Weighted clusters for the transverse-field Ising ferromagnet on a modulated simple cubic lattice, J = (−0.8, −1, −0.6), h = 3.5

Spins 1/2 with Pauli matrices X, Y, Z sit on an infinite simple cubic lattice with a periodic pattern of couplings. Its 3D cell has four sites (A1, A2, B1, B2), and B2(1,−1,−1) is B2 shifted by (1,−1,−1) cells. Each cell's twelve bonds form three symmetry classes:
class 1, J₁ = −0.8: A1–B1, A1–B2(1,−1,−1), A2–B1, A2–B2 (making chains)
class 2, J₂ = −1: A1–B1(1,0,0), A1–B2(0,−1,−1), A2–B1(1,0,0), A2–B2(−1,0,0) (making chains)
class 3, J₃ = −0.6: A1–B1(1,−1,0), A1–B2(0,0,−1), A2–B1(0,1,0), A2–B2(0,−1,0) (making chains)
H = Σ J ZᵢZⱼ − h Σ Xᵢ counts each bond once, with h = 3.5. Bound the ground-state energy per site, e.

Bounds are rounded outwards (lower ones down, upper ones up). Gaps and percentages come from the printed numbers.

Let z₁, z₂, z₃ be the means of ⟨ZZ⟩ over each class and x(A), x(B) those of ⟨X⟩ over each letter's sites. Then e = −0.8 z₁ − z₂ − 0.6 z₃ − 1.75 x(A) − 1.75 x(B). A site's X term anticommutes with its half of its bonds, of norm 2.4 at an A site and 2.4 at a B site. Their squares add, so e ≥ −(1/2)√(3.5² + 2.4²) − (1/2)√(3.5² + 2.4²) ≥ −4.2439.

Any state bounds e from above. These repeat a unit along the given cell vectors, perhaps with commuting or disjoint gates on top, so that interval arithmetic can evaluate them on the infinite lattice.
optimized unit | repeated by | e ≤
four unentangled spins | (1,0,0) (0,1,0) (0,0,1) | −3.6760
four spins with 12 commuting gates exp(−iθSᶻSᶻ), one a bond, in local axes | (1,0,0) (0,1,0) (0,0,1) | −3.7126
one 16-site cluster | (2,−1,0) (1,0,−1) (0,2,0) | −3.6984
one 16-site cluster joined by four 4-site gates | (2,0,0) (1,−2,0) (0,1,−1) | −3.7109

For Anderson's cluster bound, spread one cell's total couplings, −3.2 for z₁, −4 for z₂, −2.4 for z₃, −7 for x(A) and −7 for x(B), over the matching terms in a cluster, to make an operator W. Averaged over its symmetry copies, ⟨W⟩ = 4e in the ground state, so e ≥ λ/4 for its lowest eigenvalue λ. The weights can be tuned, and other terms added with weights that cancel over equivalent places, since neither changes that average. These are five of 37 clusters tried with tuned weights, each the best trade-off of bound and simplicity in its size range, except IV, picked as a weaker contrast:
I, B1 with four of its six neighbours and one further site: B1, A1(−1,0,0), A2(−1,0,0), B1(−1,0,0), A2(0,−1,0), A1(−1,1,0)
II, a class-2 bond with six of its ten neighbours: A1, B1(1,0,0), A1(0,1,0), B2(0,0,−1), A1(1,0,0), B2(1,−1,−1), A2, B1
III, A1 with its six neighbours and four further sites: A1, B1, B2(1,−1,−1), B1(1,0,0), B2(0,−1,−1), B2(0,0,−1), B1(1,−1,0), A1(0,1,0), A1(0,−1,0), A1(1,−1,0), A1(−1,1,0)
IV, a square with six of its 16 neighbours and one further site: A1, B1, A2, B1(1,0,0), A1(−1,0,0), A2(−1,0,0), B1(−1,0,0), A1(0,1,0), A2(1,−1,0), B1(0,1,0), B1(1,−1,0)
V, A1 with its six neighbours and six further sites: A1, B1, B2(1,−1,−1), B1(1,0,0), B2(0,−1,−1), B2(0,0,−1), B1(1,−1,0), A1(0,1,0), A1(0,−1,0), A1(1,−1,0), A1(−1,1,0), A1(1,0,0), A1(−1,0,0)

The table has certified lower bounds on e, with the number of free weights in brackets. The gap is from a row's best bound to the best trial state's energy, relative to that energy's magnitude, 3.7126.
cluster | sites | bonds by class | equal weights | tuned weights | added pair terms | added three-site terms | gap | seconds
I | 6 | 2+2+2 | −3.9595 | −3.8828 (2) | none free | none free | 4.6% | 0.2
II | 8 | 4+4+2 | −3.9075 | −3.8244 (13) | −3.8185 (27) | −3.8183 (68) | 2.8% | 2
III | 11 | 4+4+6 | −3.9210 | −3.7940 (8) | −3.7935 (22) | not run | 2.2% | 2
IV | 11 | 6+4+4 | −3.9152 | −3.8116 (9) | −3.8077 (26) | not run | 2.6% | 2
V | 13 | 6+6+6 | −3.8722 | −3.7775 (11) | −3.7720 (44) | not run | 1.6% | 27
On V, tuned weights close 59% of the gap from −3.8722 and added pair terms 3.4%.

Number the sites of III from 1 to 11. Each row's terms share its weight evenly.
for | terms | equal weight | mean in a ground state of that W | tuned weight
z₁ | 1–2, 1–3 | −1.6 | 0.435 | −2.8
z₁ | 6–11, 7–10 | −1.6 | 0.371 | −0.4
z₂ | 1–4, 1–5 | −2 | 0.501 | −3.5
z₂ | 6–8, 7–9 | −2 | 0.433 | −0.5
z₃ | 1–6, 1–7 | −0.8 | 0.379 | −1.9
z₃ | 2–11, 3–10 | −0.8 | 0.258 | −0.2
z₃ | 4–8, 5–9 | −0.8 | 0.290 | −0.3
x(A) | 1 | −1.4 | 0.649 | −6.5
x(A) | 8, 9 | −2.8 | 0.877 | −0.3
x(A) | 10, 11 | −2.8 | 0.907 | −0.2
x(B) | 2, 3 | −7/3 | 0.875 | −1.9
x(B) | 4, 5 | −7/3 | 0.835 | −2.7
x(B) | 6, 7 | −7/3 | 0.809 | −2.4
Equal weights let x(A) be 0.649 on site 1 but 0.907 on the equivalent site 10. Tuning gives these two terms the weights −6.5 and −0.10, and both means become 0.825 in a mixture of the tuned W's lowest states. With these rounded weights, interval Cholesky factorization proves W ≥ −15.1778, so e ≥ −3.7945. The table's −3.7940 comes from a separate certificate, with the weights tuned to seven decimals.

The best lower bound is the table's entry for V with added pair terms, whose certificate isn't printed. So −3.7720 ≤ e ≤ −3.7126, which is 0.0366 to 0.0960 below the unentangled state's −3.6760. Quantum Monte Carlo on 1024 sites at temperature 1/10 gives an uncertified −3.7167 ± 0.0009, 93% of the way from the lower bound to the upper.
uncertified mean | optimum of cluster V | best trial state | difference × coefficient in e
z₁ | 0.3470 | 0.4193 | −0.0578
z₂ | 0.3674 | 0.4293 | −0.0619
z₃ | 0.3239 | 0.4099 | −0.0516
x(A) | 0.8287 | 0.7720 | 0.0992
x(B) | 0.8471 | 0.7720 | 0.1314
The last column adds up to 0.0593, which differs from cluster V's gap of 0.0594 owing to rounding.

Retuning cluster III, without added terms, at other values of h gives these bounds, beside some of its uncertified means:
h | e ≥ | x(A) | x(B)
0.5 | −2.4261 | 0.10 | 0.10
1.5 | −2.6368 | 0.32 | 0.32
2.5 | −3.0753 | 0.56 | 0.58
4.5 | −4.6948 | 0.92 | 0.95
5.5 | −5.6484 | 0.96 | 0.97
7.5 | −7.6017 | 0.98 | 0.99
Used as a trial state at another h, the original ground state has energy e + (−0.5 x(A) − 0.5 x(B))(h − 3.5), which can't be below that row's bound. Since e ≤ −3.7126, h = 5.5 gives 0.5 x(A) + 0.5 x(B) ≤ (−5.6484 + 3.7126)/(−2) ≤ 0.968 and h = 2.5 gives 0.5 x(A) + 0.5 x(B) ≥ (−3.0753 + 3.7126)/1 ≥ 0.637.